Proving the ground-state spin of a 2×3 ladder as a hopping varies

The six sites have one orbital each, and the seven bonds are 1–2–3, 4–5–6, 1–4, 2–5 and 3–6. The Hamiltonian is H = −t Σ hᵢⱼ + U Σ nᵢ↑nᵢ↓, where hᵢⱼ = Σσ (c†ᵢσ cⱼσ + h.c.) hops along a bond. Here t = 1 and U = 12, so energies are in units of t.

Let H(λ) be this Hamiltonian with the hopping on 2–5 multiplied by λ. E(S) is the finite model's lowest energy with four electrons and total spin S. Which spin is lowest at each point of 0.4 ≤ λ ≤ 1?

Lower bounds are rounded down, intervals where the spin is proved are rounded inwards, and those that contain a crossing outwards. Percentages come from the printed intervals.

Values on a grid prove nothing in between, but each E is a minimum of functions linear in λ, and so is concave. It therefore lies above the chord through any two lower bounds, between their points, and below the straight line ⟨H(λ)⟩ of any one trial state, whose slope is that state's hopping energy on the scaled bonds per unit λ. The lower bounds below come from verified Cholesky factorizations (the numbers of multiplets are 105 for S = 0 and 105 for S = 1; 0.06 s in all), and the lines from the lowest state at each point, rounded upwards.

λ | E(0) ≥ | line above E(0) | E(1) ≥ | line above E(1) | other spins ≥
0.4 | −3.8869 | −3.6447 − 0.6052λ | −4.0185 | −3.9499 − 0.1712λ | −3.1457
0.7 | −4.0841 | −3.5922 − 0.7025λ | −4.0902 | −3.8755 − 0.3065λ | −3.2722
0.716 | −4.0954 | −3.5891 − 0.7068λ | −4.0952 | −3.8705 − 0.3136λ | −3.2794
1 | −4.3062 | −3.5303 − 0.7758λ | −4.2018 | −3.7664 − 0.4352λ | −3.4143

The lines above E(1) from λ = 0.4 and 0.7 meet at λ ≈ 0.5499, at a height of −4.0440. The nearest rival chord, under E(0), is at −3.9854 there and clears both ends too, so S = 1 on that whole interval. Between λ = 1 and 0.716, the chord under E(1) minus the line −3.5303 − 0.7758λ above E(0) goes from 0.1043 to −0.0094272, which gives S = 0 from 1 down to 0.740. The points were chosen one at a time, each near the middle of a long stretch that was still open. Using every interval's chords and the lines from its two ends, they decide this much:

point added | proved | share of the range left open
0.4 and 1 | S = 1 on (0.4, 0.649); S = 0 on (0.779, 1) | 22%
0.7 | S = 1 on (0.4, 0.713); S = 0 on (0.719, 1) | 1.0%
0.716 | S = 1 on (0.4, 0.715); S = 0 on (0.7161, 1) | 0.18%

The triplet and the singlet cross somewhere in 0.7150 ≤ λ ≤ 0.7161. At λ = 0.716 their lines' slopes are −0.3136 and −0.7068, so raising λ favours the singlet.